Temple and Schur bounds for Cr₂V₂ as an open chain of 4

Sites 1, 4 are Cr³⁺ (s = 3/2); sites 2, 3 are V⁴⁺ (s = 1/2). H = Σ J Sᵢ·Sⱼ over 3 bonds (model values, cm⁻¹):
J = 200 on 2–3
J = 34 on 3–4
J = 30 on 1–2
Bound E(S), the lowest energy of total spin S, and find the ground state's spin.

Bounds are rounded outwards (lower ones down, upper ones up), and the squared elements w and the terms of Schur's sum are rounded up. Errors and differences come from the printed numbers.

With S(…) summing spins, H is H₀ = 200 S₂·S₃ plus V = 30 S₁·S₂ + 34 S₃·S₄. If S(2,3) and S(1,2,3) have spins a and b, H₀ has Kambe's levels ε = 100 a(a+1) − 150. Piece by piece,
  30 S₁·S₂ ≥ −30×(1/2)×(3/2 + 1) = −37.5
  34 S₃·S₄ ≥ −34×(1/2)×(3/2 + 1) = −42.5
So V ≥ −37.5 − 42.5 = −80.

By Weyl, a sector's nth level is at least its nth ε − 80; ρ is this bound for n = 2. Its first Kambe state has ⟨H⟩ = η ≥ E, where each bond of V adds J × projection factors × the dot product of the groups it joins. V's squared elements w to other states follow from 6j symbols, and only nonzero ones are listed. Temple gives E ≥ η − Σw/(ρ − η) if η < ρ. The Schur complement gives E ≥ L if L < ρ and Σ w/(ε − 80 − L) ≤ η − L.

S = 1, 4 multiplets: (a, b) = (0, 3/2) at ε = −150, (1, 1/2) at 50, (1, 3/2) at 50, (1, 5/2) at 50.
  η = −150 + 0 + 0 = −150, and ρ = −30.
  To (1, 1/2) at 50: w = 34²×5/24 < 240.9
  To (1, 3/2) at 50: w = (15×30 + 11×34)²×1/240 < 2830
  To (1, 5/2) at 50: w = 34²×9/40 = 260.1
  Temple: E ≥ −150 − 3331/120 ≥ −177.8.
  Schur: L = −173.3 works, as 240.9/143.3 + 2830/143.3 + 260.1/143.3 ≤ 1.69 + 19.75 + 1.82 = 23.26 ≤ 23.3.

S = 0, 2 multiplets: (a, b) = (0, 3/2) at ε = −150, (1, 3/2) at 50.
  η = −150 + 0 + 0 = −150, and ρ = −30.
  To (1, 3/2) at 50: w = (30 + 34)²×15/16 = 3840
  Temple: E ≥ −150 − 3840/120 ≥ −182.0.
  Schur: L = −176.3 works, as 3840/146.3 ≤ 26.25 ≤ 26.3.

S = 2, 4 multiplets: (a, b) = (0, 3/2) at ε = −150, (1, 1/2) at 50, (1, 3/2) at 50, (1, 5/2) at 50.
  η = −150 + 0 + 0 = −150, and ρ = −30.
  To (1, 1/2) at 50: w = 34²×3/8 = 433.5
  To (1, 3/2) at 50: w = (5×30 + 34)²×3/80 = 1269.6
  To (1, 5/2) at 50: w = 34²×21/40 = 606.9
  Temple: E ≥ −150 − 2310/120 ≥ −169.3.
  Schur: L = −166.9 works, as 433.5/136.9 + 1269.6/136.9 + 606.9/136.9 ≤ 3.17 + 9.28 + 4.44 = 16.89 ≤ 16.9.

S = 3, 3 multiplets: (a, b) = (0, 3/2) at ε = −150, (1, 3/2) at 50, (1, 5/2) at 50.
  η = −150 + 0 + 0 = −150, and ρ = −30.
  To (1, 3/2) at 50: w = (5×30 − 3×34)²×3/80 = 86.4
  To (1, 5/2) at 50: w = 34²×3/5 = 693.6
  Temple: E ≥ −150 − 780/120 ≥ −156.5.
  Schur: L = −156.2 works, as 86.4/126.2 + 693.6/126.2 ≤ 0.69 + 5.5 = 6.19 ≤ 6.2.

Diagonalization certifies −167.94 ≤ E(1) ≤ −167.93. Errors from that upper end, relative to η − E ≈ −150 + 167.93 = 17.93, with Schur and Ritz keeping the lowest Kambe states exactly:
  Weyl: ≥ −230 (346%)
  Temple: ≥ −177.8 (55%)
  1 state: ≥ −173.3 (30%), ≤ −150 (100%)
Second-order perturbation theory, −150 − 240.9/200 − 2830/200 − 260.1/200 ≈ −166.7, is too high by 6.9% of η − E.

For other spins Weyl gives E(4) ≥ −30 from (1, 5/2). That leaves S = 0 and 1 open. With every sector diagonalized, E(0) ≤ −170.38 and any other spin has E ≥ −167.94, so 0 is lowest, by at least 2.44 cm⁻¹.